A lower bound worked in full for trans-diazene (HNNH) with N1–N2 at 2.5 Å, (4e, 4o)

The model geometry is planar C2h, with these bond lengths in Å: N1–N2 1.23; N1–H1, N2–H2 1.04. Angle: H1–N1–N2 107°. Dihedral: H1–N1–N2–H2 180°. From there N1–N2 is set to 2.5 Å, the pieces moving rigidly. H is the Coulomb Hamiltonian of 4 electrons in the 4 natural orbitals of a ¹Ag CASSCF/def2-SVP solution, with 6 inner orbitals (3 ag, 3 bu) kept full.

Orbitals (C2h labels; main atomic weights):
1 (ag): σ(N1–N2); N 2p 100%
2 (au): π(N1–N2); N 2p 100%
3 (bg): π*(N1–N2); N 2p 100%
4 (bu): σ*(N1–N2); N 2p 99%

With E_pq = Σ_σ a†_pσ a_qσ, and leaving out the constant energy of the nuclei and inner orbitals, H = Σ h_pq E_pq + ½ Σ (pq|rs)(E_pq E_rs − δ_qr E_ps). The integrals below, rounded to whole millihartrees (mEh), define this finite model, whose lower bounds say nothing about the continuum. Those not related to them by permutation symmetry are zero.
h₁₁ = −1588, h₂₂ = −1540, h₃₃ = −1528, h₄₄ = −1531
(11|11) = 451, (22|22) = 441, (33|33) = 454, (44|44) = 484, (11|22) = 411, (11|33) = 415, (11|44) = 465, (22|33) = 447, (22|44) = 426, (33|44) = 431
(12|12) = 18, (13|13) = 16, (14|14) = 234, (23|23) = 245, (24|24) = 18, (34|34) = 19
(12|34) = 18, (13|24) = 17, (14|23) = 206

Enclose its lowest singlet energy E by a trial state and a certificate short enough to check.

Energy bounds are rounded outwards (lower ones down, upper ones up), and floors on eigenvalues are rounded down. Gaps come from the printed energies.

The determinant Φ with occupations |2200⟩ has E₀ = 2h₁₁ + 2h₂₂ + (11|11) + (22|22) + 4(11|22) − 2(12|12) = −3756. These orthogonal functions have its spin:
E₃₂²Φ/2, with coupling to Φ (23|23) = 245, lies −2h₂₂ + 2h₃₃ − (22|22) + (33|33) − 4(11|22) + 4(11|33) + 2(12|12) − 2(13|13) = 57 above it
E₄₁²Φ/2, with coupling to Φ (14|14) = 234, lies −2h₁₁ + 2h₄₄ − (11|11) + (44|44) − 4(11|22) + 4(22|44) + 2(12|12) − 2(24|24) = 207 above it
E₃₁²E₄₂²Φ/4, with coupling to Φ 0
E₃₁E₄₂Φ, with squared norm 4 and coupling to Φ 4(13|24) − 2(14|23) = −344
On Φ and these, H − E₀ has the lower triangle [0; 245, 57; 234, 0, 207; 0, 234, 245, 262; −344, −448, −448, −344, −240]. The coefficients 1, −1.13, −0.84, 0.59, −0.26 give E ≤ −3756 − 1382.3709/3.601 ≤ −4139.88. Full CI, which is numerically exact, gives E ≤ −4156.101, so the correlation energy E₀ − E is 400.101 mEh.

On 4 electrons, H is a sum over pairs of K = (h + h′)/3 + v, where h and h′ act on the pair's two electrons and v is their repulsion. A singlet has on average 3 singlet and 3 triplet pairs. Each costs at least K's lowest eigenvalue for its spin (the D condition). The normalized pair 11 has 2×(−1588)/3 + 451 = −607.7, and 12 has (−1588 − 1540)/3 + 411 ± 18. Here are K's blocks, as rounded lower triangles, each with a floor on its eigenvalues that was proved by exact elimination.
Singlet 11, 22, 33, 44: [−607.7; 18.0, −585.7; 16.0, 245.0, −564.7; 234.0, 18.0, 19.0, −536.7] ≥ −820.7
Singlet 12, 34: [−613.7; 223.0, −569.7] ≥ −815.8
Singlet 13, 24: [−607.7; 224.0, −579.7] ≥ −818.2
Singlet 14, 23: [−340.7; 35.0, −330.7] ≥ −371.1
Triplet 12, 34: [−649.7; −189.0, −607.7] ≥ −818.9
Triplet 13, 24: [−639.7; −188.0, −615.7] ≥ −816.1
Triplet 14, 23: [−808.7; 1.0, −820.7] ≥ −820.8
So E ≥ −3×820.7 − 3×820.8 = −4924.5, a gap of 192% of the correlation energy.

Holes give the Q condition. The full shell has the Fock elements F₁₁ = −1588 + 451 + 2×411 − 18 + 2×415 − 16 + 2×465 − 234 = 1177, F₂₂ = −1540 + 441 + 2×411 − 18 + 2×447 − 245 + 2×426 − 18 = 1188, F₃₃ = −1528 + 454 + 2×415 − 16 + 2×447 − 245 + 2×431 − 19 = 1232 and F₄₄ = −1531 + 484 + 2×465 − 234 + 2×426 − 18 + 2×431 − 19 = 1326, and the energy tr(h + F) = −1264. Its 4 holes have −F for h and the same repulsion, and form 3 singlet and 3 triplet pairs.
Singlet 11, 22, 33, 44: [−333.7; 18.0, −351.0; 16.0, 245.0, −367.3; 234.0, 18.0, 19.0, −400.0] ≥ −605.4
Singlet 12, 34: [−359.3; 223.0, −402.7] ≥ −605.1
Singlet 13, 24: [−372.0; 224.0, −394.0] ≥ −607.3
Singlet 14, 23: [−135.3; 35.0, −114.7] ≥ −161.5
Triplet 12, 34: [−395.3; −189.0, −440.7] ≥ −608.4
Triplet 13, 24: [−404.0; −188.0, −430.0] ≥ −605.5
Triplet 14, 23: [−603.3; 1.0, −604.7] ≥ −605.3
So E ≥ −1264 − 3×607.3 − 3×608.4 = −4911.1, a gap of 189%.

Subtracting squares first does better. Let γ_pq = ⟨E_pq⟩ and Γ_pq,rs = Σ_στ ⟨a†_pσ a†_qτ a_sτ a_rσ⟩ = Γ_qp,sr = Γ_rs,pq in a real state, so that ⟨H⟩ = Σ h_pq γ_pq + ½ Σ (pr|qs) Γ_pq,rs. ‖B‖² is ⟨B†B⟩ summed over any spin components.
s₁ = ‖E₁₄ + 0.87E₂₃ + 0.79E₃₂ + 0.64E₄₁‖² = 0.4096γ₁₁ + 0.6241γ₂₂ + 0.7569γ₃₃ + γ₄₄ + 1.4096Γ₁₄,₄₁ + 1.381Γ₂₃,₃₂ + 1.28Γ₁₁,₄₄ + 2.6936Γ₁₂,₄₃ + 2.7512Γ₁₃,₄₂ + 1.3746Γ₂₂,₃₃
s₂ = ‖E₂₃ − 0.98E₁₄ + 0.37E₃₂ − 0.28E₄₁‖² = 0.0784γ₁₁ + 0.1369γ₂₂ + γ₃₃ + 0.9604γ₄₄ + 1.0388Γ₁₄,₄₁ + 1.1369Γ₂₃,₃₂ + 0.5488Γ₁₁,₄₄ − 1.2852Γ₁₂,₄₃ − 2.1672Γ₁₃,₄₂ + 0.74Γ₂₂,₃₃

In ⟨H⟩ − 141.5s₁ − 2.4s₂, these coefficients change:
γ₁₁: −1588 − 0.4096×141.5 − 0.0784×2.4 ≈ −1646.15
γ₂₂: −1540 − 0.6241×141.5 − 0.1369×2.4 ≈ −1628.64
γ₃₃: −1528 − 0.7569×141.5 − 2.4 ≈ −1637.5
γ₄₄: −1531 − 141.5 − 0.9604×2.4 ≈ −1674.8
Γ₁₄,₄₁: 234 − 1.4096×141.5 − 1.0388×2.4 ≈ 32.05
Γ₂₃,₃₂: 245 − 1.381×141.5 − 1.1369×2.4 ≈ 46.86
Γ₁₁,₄₄: 234 − 1.28×141.5 − 0.5488×2.4 ≈ 51.56
Γ₁₂,₄₃: 412 − 2.6936×141.5 + 1.2852×2.4 ≈ 33.94
Γ₁₃,₄₂: 412 − 2.7512×141.5 + 2.1672×2.4 ≈ 27.91
Γ₂₂,₃₃: 245 − 1.3746×141.5 − 0.74×2.4 ≈ 48.72
Sharing each, unrounded, among its equal moments gives new integrals, and a new K.
Singlet 11, 22, 33, 44: [−646.43; 18.00, −644.76; 16.00, 48.72, −637.67; 51.56, 18.00, 19.00, −632.54] ≥ −692.53
Singlet 12, 34: [−662.60; 33.97, −654.10] ≥ −692.59
Singlet 13, 24: [−663.55; 31.95, −657.15] ≥ −692.47
Singlet 14, 23: [−609.94; 35.00, −594.85] ≥ −638.20
Triplet 12, 34: [−698.60; 0.03, −692.10] ≥ −698.61
Triplet 13, 24: [−695.55; 4.05, −693.15] ≥ −698.58
Triplet 14, 23: [−674.03; 1.00, −688.57] ≥ −688.65
So E ≥ −3×692.59 − 3×698.61 = −4173.60, a gap of 4.4%, and with the short trial state −4173.60 ≤ E ≤ −4139.88.

What each square buys, with the weights optimized afresh each time:
square | E ≥ with those up to it | E ≥ with all but it
s₁ | −4176.9 | −4921
s₂ | −4173.5 | −4176.9

A semidefinite program over all squares of aa, a†a† and a†a (DQG) certifies −4158.94 (a gap of 0.71%, in 0.02 s). Adding T1 and T2′, the sums of two squares of cubic operators whose three-electron terms cancel, gives −4156.159 (a gap of 0.014%, in 0.04 s).